The low levels of He₄H⁸⁺ as a piece of the triangular lattice

Nuclei 1–5, of charges 2, 2, 1, 2, 2, are fixed in the xy plane at (0,0), (0,2), (1,1), (2,0) and (2,2), with x in units of 0.4 and y in units of 0.4√3. An electron in ℝ³, at distances r₁, …, r₅ from them, has H = −½Δ − 2/r₁ − 2/r₂ − 1/r₃ − 2/r₄ − 2/r₅ in atomic units. Which levels lie below −4.805, and in what order?

Bounds are rounded outwards (lower ones down, upper ones up). Gaps come from the printed bounds.

The point group D₂h makes the sites within {1,2,4,5} equivalent. Its 8 symmetry sectors are named here by a function that belongs to each, about the centroid, (s) being the invariant one. The second level of (s) is called 2(s). One s orbital on each of the 5 sites spans 2×(s), (x), (y) and (xy), and the 15 p orbitals span 2×(s), 3×(x), 3×(y), 2×(z), 2×(xy), (xz), (yz) and (xyz).

The table gives the distances Rᵢⱼ and, from their unrounded values, the potential of the other charges Zⱼ and ⟨H⟩ (rounded up) in each nucleus's own 1s orbital.
site | to 1 | to 2 | to 3 | to 4 | to 5 | Σ Zⱼ/Rᵢⱼ | 1s energy
1 | 0 | 1.39 | 0.8 | 0.8 | 1.6 | 6.44 | −8.01
3 | 0.8 | 0.8 | 0 | 0.8 | 0.8 | 10.0 | −6.86

By Birman–Schwinger, the levels below −(3.1)²/2 are as many as the eigenvalues above 3.1 of Σ ZᵢPᵢₙ/n, where Zᵢ is site i's charge and Pᵢₙ projects on its shell n of Sturmians (hydrogen orbitals with exponent 3.1) in the inner product of −½Δ + 4.805. Past shell N, replacing 1/n by 0 can only lower that count, and by 1/(N+1) only raise it. The larger count is finite once 9/(N+1) < 3.1, from N = 2 on. Interval arithmetic gives these numbers of levels in each sector, and of states in all:
N | (s) | (x) | (y) | (z) | (xy) | others | states | time
2 | 1–5 | 0–3 | 0–4 | 0–1 | 0–3 | 0–3 | 1–19 | 20 ms
3 | 1–2 | 1 | 1 | 0–1 | 0–1 | 0 | 3–6 | 20 ms
4 | 1–2 | 1 | 1 | 1 | 0–1 | 0 | 4–6 | 20 ms
6 | 2 | 1 | 1 | 1 | 1 | 0 | 6 | 40 ms
So exactly 6 states, not counting spin, lie below −4.805.

Moving the exponent from 3.1 until a count changes encloses each level E.
level | N=4 (50 ms) | N=8 (0.1 s) | N=16 (3.9 s) | functions | last gap/(−E)
1(s) | [−9.90, −9.47] | [−9.797, −9.755] | [−9.7837, −9.7769] | 1056 | 0.07%
2(s) | [−5.45, −4.41] | [−5.232, −5.177] | [−5.2157, −5.2090] | 1056 | 0.1%
1(x) | [−6.93, −6.16] | [−6.682, −6.601] | [−6.658, −6.647] | 1020 | 0.2%
1(y) | [−8.51, −7.53] | [−8.293, −8.207] | [−8.266, −8.252] | 1020 | 0.2%
1(z) | [−5.59, −5.35] | [−5.5444, −5.5364] | [−5.54284, −5.54242] | 884 | 0.008%
1(xy) | [−5.95, −4.16] | [−5.46, −5.28] | [−5.401, −5.379] | 984 | 0.4%
Of 14 pairs of levels in different sectors, these columns order 11, 14 and 14. N = 16 proves 1(s) < 1(y) < 1(x) < 1(z) < 1(xy) < 2(s).

The first excitation, to 1(y), costs between 1.51 and 1.54.

With all lengths times 2, N = 16 gives 1(s) in [−5.818, −5.799], 1(y) in [−5.540, −5.509], 1(x) in [−4.874, −4.832], 1(z) in [−3.69474, −3.69400], 1(xy) in [−4.739, −4.686] and 2(s) in [−4.352, −4.328]. So on the way 1(z) crosses 1(xy) and 1(z) crosses 2(s).